Stretching zero-point energy of 1,1,2-trifluoroethane

Consider the 7 bonds of 1,1,2-trifluoroethane (SMILES FCC(F)F), with the dihedral H–C–C–F near 55°, leaving out all other motion: 1 is C–F (1.360 Å, a = 2.06 Å⁻¹); 2 is C–C (1.516 Å, a = 1.84 Å⁻¹); 3 is C–F (1.372 Å, a = 1.99 Å⁻¹); 4 is C–F (1.355 Å, a = 2.07 Å⁻¹); 5 is C–H (1.105 Å, a = 1.95 Å⁻¹); 6 is C–H (1.103 Å, a = 1.94 Å⁻¹); 7 is C–H (1.103 Å, a = 1.94 Å⁻¹). With Δrᵢ a bond's extension and aᵢ its Morse parameter, let xᵢ = aᵢΔrᵢ ∈ ℝ, pᵢ = −i∂/∂xᵢ and yᵢ = 1 − exp(−xᵢ). Wilson's kinetic matrix and B3LYP/def2-SVP force constants, rounded and without couplings under 0.4%, give symmetric matrices g and f. In cm⁻¹, H = p·gp + y·fy, with

p·gp = 9.73p₁² + 9.51p₂² + 9.08p₃² + 9.82p₄² + 68.9p₅² + 68.2(p₆² + p₇²) − 3.3(p₁p₂ + p₂p₇) − 3.8(p₁p₄ + p₂p₅) − 3.7(p₁p₅ + p₂p₄ + p₃p₆ + p₃p₇) − 3.5(p₂p₃ + p₆p₇) − 3.2p₂p₆ − 3.6p₄p₅,
y·fy = 36300y₁² + 33900y₂² + 39100y₃² + 36600y₄² + 34400y₅² + 35100(y₆² + y₇²) + 4400y₁y₂ + 770y₁y₃ + 9500y₁y₄ + 2700y₁y₅ + 340y₁y₆ + 320y₁y₇ + 4000y₂y₃ + 4600y₂y₄ + 810y₂y₅ + 600y₂y₆ + 390y₂y₇ + 1000y₃y₄ + 400(y₃y₅ + y₆y₇) + 2800(y₃y₆ + y₄y₅) + 3000y₃y₇.

Bound its lowest eigenvalue E. All claims are about this model, not about experiment.

Bounds, including any figure marked "at least", are rounded outwards (lower ones down, upper ones up); within lower bounds, ε and d·η/2 are rounded up, and the bonds' energies down. The percentages below come from the printed numbers.

Uncoupled, each bond would be a Morse oscillator with energy √(gᵢᵢfᵢᵢ) − gᵢᵢ/4, in all 591.873 + 565.416 + 593.572 + 597.055 + 1522.307 + 1530.147 + 1530.147 = 6930.517. Since |2gᵢⱼpᵢpⱼ| ≤ ε(gᵢᵢpᵢ² + gⱼⱼpⱼ²) for ε = |gᵢⱼ|/√(gᵢᵢgⱼⱼ), and likewise for f, paying for the cross terms leaves the shares (0.561, 0.244, 0.661, 0.543, 0.783, 0.836, 0.834) of the gᵢᵢ and (0.746, 0.789, 0.835, 0.749, 0.903, 0.942, 0.942) of the fᵢᵢ. So E ≥ 383.1 + 248.54 + 441.16 + 380.99 + 1281.04 + 1358.75 + 1357.14 = 5450.72, and with one quantum in bond 2 the next level is at least 5944.34.

Completing a square with any vector field F(x) gives p·gp ≥ div F − F·g⁻¹F. Take F = N(y − η) for a matrix N with diagonal d, so that div F = Σdᵢ(1 − yᵢ), and put η = f⁻¹d/2. What remains is a quadratic form, and

E ≥ tr N − d·η/2 whenever f − Nᵀg⁻¹N ⪰ 0.

For N = diag(482.1, 340.1, 497.9, 478.1, 1439.4, 1464.1, 1462.8) that matrix has the pivots 9860, 19200, 9790, 9700, 2160, 2140, 0.788, and E ≥ 6164.5 − 48.76. The choice N = √(gf) makes the matrix vanish. Its trace is half the sum of the harmonic frequencies 957.0, 1156.4, 1215.9, 1268.7, 3059.9, 3075.7, 3124.9, which before their rounding is at least 6929.31. It has d = (579.46, 549.44, 587.17, 583.93, 1537.54, 1545.90, 1545.87) and η = (0.00575, 0.00644, 0.00533, 0.00592, 0.0218, 0.0216, 0.0216), whose unrounded values give d·η/2 ≤ 56.87.

From above, take the product of exp(−bᵢ(1 − mᵢ)xᵢ + bᵢyᵢ), with b = (61.08, 59.7, 65.62, 61.05, 22.34, 22.69, 22.69) and means ⟨y⟩ = m = (0.00592, 0.00668, 0.00543, 0.00609, 0.0218, 0.0216, 0.0216). Its energy is 3438.47 (kinetic) + 3438.31 (variances) + 57.28 (m·fm). Ritz's method multiplies it by polynomials in y. Each distance below is to the best opposite bound, 6872.44 or 6872.66, relative to the anharmonic correction 56.87.

method | bound | distance | time
N diagonal | ≥ 6115.74 | 1330% | 30 ms
N on bonds that meet (31 entries) | ≥ 6865.5 | 13% | 50 ms
N full (49 entries) | ≥ 6872.44 | 0.39% | 20 ms
degree 0 (1 function) | ≤ 6934.1 | 108% | 50 ms
degree 2 (36 functions) | ≤ 6876.0 | 6.3% | 60 ms
degree 4 (330 functions) | ≤ 6872.86 | 0.74% | 80 ms
degree 6 (1716 functions) | ≤ 6872.67 | 0.40% | 100 ms
degree 8 (6435 functions) | ≤ 6872.66 | 0.39% | 400 ms

Temple's inequality cannot start, since 5944.34 is 928 below the trial energy. So 6872.44 ≤ E ≤ 6872.66 for 1,1,2-trifluoroethane, and the uncoupled value is too high by at least 57.

Forcing some entries of N to zero, and maximizing its trace again, shows what the 5 kinds of pair with the largest |NᵢⱼNⱼᵢ| are worth; the loss is the fall in the lower bound. Couplings are relative to the geometric mean of the diagonal, and the correlation of the y's is the Ritz state's.

pairs | bonds | in g | in f | correlation | loss
(2,4) | C–C, C–F | −0.191 | 0.065 | −0.129 | 83
(2,3) | C–C, C–F | −0.188 | 0.055 | −0.125 | 77
(1,2) | C–F, C–C | −0.172 | 0.063 | −0.117 | 73
(1,4) | C–F, C–F | −0.194 | 0.130 | −0.163 | 48
(2,5) | C–C, C–H | −0.074 | 0.012 | −0.036 | 52

For other masses, recalculate the full N, and the Ritz value at degree 8 with b and m adapted to the new g. A deuteron on bond 5 makes g₅₅ = 37.12 and 6466.58 ≤ E ≤ 6466.82. A deuteron on bond 6 makes g₆₆ = 36.75 and 6466.38 ≤ E ≤ 6466.61. A deuteron on bond 7 makes g₇₇ = 36.75 and 6466.34 ≤ E ≤ 6466.57. These brackets do not decide which site is lowest.

Gaps and ratios use the printed bounds unless stated. Intermediate decimals and uncertified values are each rounded from full precision. The final lower bound is that of the full N, kept to eight decimals.